Zero-energy scattering off a soft barrier

(a) In three dimensions H = −∇² + V (ħ²/2m = 1), with V = 2r³ for r < 1 and V = 0 beyond. The regular zero-energy solution with ℓ = 0 has the radial part 1 − a/r outside. Enclose a.
(b) As in (a), with V = 2r⁴ in place of 2r³.

Bounds are rounded outwards (lower ones down, upper ones up). Gaps and percentages come from the rounded numbers as printed.

(a) Write that part as f. Then f + Kf = 1, where K takes each rⁿ in Vf to (n + 3 − rⁿ⁺²)/((n + 2)(n + 3)). K is positive for the product (f, g) = ∫Vfg r²dr, and a = (1, (1 + K)⁻¹1). The Born terms are mₖ = (1, Kᵏ1).

m₀ = (1, 1) = 1/3. As K ≥ 0, a ≤ 1/3 < 0.33333334.

K1 = 2/5 − r⁵/15, so m₁ = (1, K1) = 2/15 − 2/165 = 4/33. Schwinger's a ≥ 2(1, g) − (g, (1 + K)g) with constant g gives a ≥ m₀²/(m₀ + m₁) = (1/3)²/(5/11) = 11/45 > 0.24444444.

m₂ = (K1, K1) = 4/75 − 8/825 + 1/1800 = 35/792. The same step on m₀ − a = (1, K(1 + K)⁻¹1) gives a ≤ m₀ − m₁²/(m₁ + m₂) = 1/3 − (4/33)²/(131/792) = 1057/4323 < 0.24450614.

K²1 = 11/75 − 2r⁵/75 + r¹⁰/825, so m₃ = (K1, K²1) = 22/1125 − 46/12375 + 7/24750 − 2/259875 = 67/4158. With g spanned by 1 and K1, the matrix of 1 + K is M = [[5/11, 131/792], [131/792, 1003/16632]], and b = (m₀, m₁) gives a ≥ b·M⁻¹b = 11/45 + (−1/11880)²/(233/1995840) = 1880/7689 > 0.24450513.

So 0.24450513 ≤ a ≤ 0.24450614, a gap of 0.00041% of a itself. Numerically (uncertified) a ≈ 0.244505139. On the same scale the lower bounds 0.24444444 and 0.24450513 miss it by 0.025% and under 0.0001%, and the upper bounds 0.33333334 and 0.24450614 by 36% and 0.00041%. The partial sums of the Born series Σ(−1)ᵏmₖ are 0.333, 0.212, 0.256 and 0.240.

(b) m₀ = (1, 1) = 2/7. As K ≥ 0, a ≤ 2/7 < 0.28571429.

K1 = 1/3 − r⁶/21, so m₁ = (1, K1) = 2/21 − 2/273 = 8/91. Schwinger's a ≥ 2(1, g) − (g, (1 + K)g) with constant g gives a ≥ m₀²/(m₀ + m₁) = (2/7)²/(34/91) = 26/119 > 0.21848739.

m₂ = (K1, K1) = 2/63 − 4/819 + 2/8379 = 328/12103. The same step on m₀ − a = (1, K(1 + K)⁻¹1) gives a ≤ m₀ − m₁²/(m₁ + m₂) = 2/7 − (8/91)²/(1392/12103) = 1730/7917 < 0.21851712.

K²1 = 13/126 − r⁶/63 + r¹²/1638, so m₃ = (K1, K²1) = 13/1323 − 1/637 + 11/108927 − 1/429975 = 2528/302575. With g spanned by 1 and K1, the matrix of 1 + K is M = [[34/91, 1392/12103], [1392/12103, 10728/302575]], and b = (m₀, m₁) gives a ≥ b·M⁻¹b = 26/119 + (−8/205751)²/(35208/684122075) = 12502/57213 > 0.21851677.

So 0.21851677 ≤ a ≤ 0.21851712, a gap of 0.00016% of a itself. Numerically (uncertified) a ≈ 0.218516771. On the same scale the lower bounds 0.21848739 and 0.21851677 miss it by 0.013% and under 0.0001%, and the upper bounds 0.28571429 and 0.21851712 by 31% and 0.00016%. The partial sums of the Born series Σ(−1)ᵏmₖ are 0.286, 0.198, 0.225 and 0.217.